²⁵Na in Elliott's model with pairing: Casimir bounds

²⁵Na is modelled as three protons and six neutrons in the sd shell, a finite basis of six oscillator orbitals, outside ¹⁶O. In MeV,
H = −0.02 Q·Q − 0.4 P,
where Q = Σ √(16π/5) r²Y₂ is Elliott's quadrupole operator within the shell (oscillator length 1), and P is isovector pairing, which has the eigenvalue 6 on one fully coherent L = S = 0 pair. Bound the ground-state energy E.

After allowing for any numerical error, bounds are rounded outwards (lower ones down, upper ones up). Gaps come from the printed numbers.

E is at least the sum of the terms' separate minima, which group theory bounds. Q·Q = 4C − 3L(L + 1) ≤ 4C, with the SU(3) Casimir C = λ² + μ² + λμ + 3λ + 3μ. The orbital symmetry is a Young diagram of 9 boxes, with at most four columns (for the four spin–isospin states), the first two holding at least 6. Its greatest C comes from giving its rows to orbitals (n_z, n_x, n_y) in an extreme order, with λ = Σ(n_z − n_x) and μ = Σ(n_x − n_y). For [4 3 2],
4·(2,0,0) + 3·(1,1,0) + 2·(1,0,1) = (13, 3, 2), so (λ, μ) = (10, 1) and C = 144.
Another order gives 4·(2,0,0) + 3·(1,1,0) + 2·(0,2,0) = (11, 7, 0), so (λ, μ) = (4, 7) and C = 126.
The best eight of the 13 diagrams are:
diagram | quanta | (λ, μ) | C | −0.08 C
[4 3 2] | (13, 3, 2) | (10, 1) | 144 | −11.52
[4 3 1 1] | 4·(2,0,0) + 3·(1,1,0) + (1,0,1) + (0,2,0) = (12, 5, 1) | (7, 4) | 126 | −10.08
[4 2 2 1] | 4·(2,0,0) + 2·(1,1,0) + 2·(1,0,1) + (0,2,0) = (12, 4, 2) | (8, 2) | 114 | −9.12
[3 3 3] | 3·(2,0,0) + 3·(1,1,0) + 3·(1,0,1) = (12, 3, 3) | (9, 0) | 108 | −8.64
[3 3 2 1] | 3·(2,0,0) + 3·(1,1,0) + 2·(1,0,1) + (0,2,0) = (11, 5, 2) | (6, 3) | 90 | −7.2
[4 2 1 1 1] | 4·(2,0,0) + 2·(1,1,0) + (1,0,1) + (0,2,0) + (0,1,1) = (11, 5, 2) | (6, 3) | 90 | −7.2
[3 3 1 1 1] | 3·(2,0,0) + 3·(1,1,0) + (1,0,1) + (0,2,0) + (0,1,1) = (10, 6, 2) | (4, 4) | 72 | −5.76
[3 2 2 2] | 3·(2,0,0) + 2·(1,1,0) + 2·(1,0,1) + 2·(0,2,0) = (10, 6, 2) | (4, 4) | 72 | −5.76

The SO(5) quasi-spin Casimir gives P = (9 − v)(21 − v)/8 + [t(t + 1) − T(T + 1)]/2, when v nucleons of isospin t are unpaired. For T ≥ 3/2, its greatest values are 37/2 at (v, t, T) = (1, 1/2, 3/2), 16 at (1, 1/2, 5/2), 27/2 at (3, 3/2, 3/2), 25/2 at (1, 1/2, 7/2) and 12 at (3, 1/2, 3/2). Together, E ≥ −11.52 − 0.4·(37/2) = −18.92 MeV.

The density-matrix conditions DQG (⟨O†O⟩ ≥ 0 for O quadratic in the nucleon operators) and T1, T2 (⟨O†O + OO†⟩ ≥ 0 for cubic O), averaged over isospin with ⟨T²⟩ ≥ 15/4, treat the terms together. The caps Q·Q ≤ 576 and P ≤ 37/2 can be added to them. Gaps to the best upper bound are shares of the quadrupole energy's cap, 11.52 MeV, and the relaxations' means are uncertified.
method | bound | gap | ⟨Q·Q⟩ | ⟨P⟩ | time
separate minima | ≥ −18.92 | 31% | – | – | –
DQG | ≥ −23.95 | 75% | 764.99 | 21.61 | 50 ms
DQG, caps | ≥ −18.92 | 31% | 576.00 | 18.50 | 40 ms
DQG, T1, T2 | ≥ −18.24 | 25% | 561.44 | 17.51 | 0.6 s
DQG, T1, T2, caps | ≥ −18.24 | 25% | 561.44 | 17.51 | 0.8 s
Hartree–Fock | ≤ −12.42 | – | 511.47 | 5.49 | 70 ms
diagonalization | ≤ −15.33 | – | 475.32 | 14.58 | 0.6 s

The DQG optimum exceeds Q·Q's cap by 188.99 and P's cap by 3.11. Adding one cap alone raises its bound to −20.23 for Q·Q and −23.11 for P. With T1 and T2, the caps add nothing to these digits. In the best trial state, the terms fall short of their caps by 0.02·(576 − 475.32) ≈ 2.01 MeV (Q·Q) and 0.4·(18.5 − 14.58) ≈ 1.57 MeV (P). In all, −18.24 ≤ E ≤ −15.33 MeV, with the lower bound from the row for DQG, T1 and T2, whose own certificate isn't printed. Since no other term can pass its cap, the ground state has ⟨Q·Q⟩ ≥ (15.33 − 0.4·(37/2))/0.02 ≥ 396.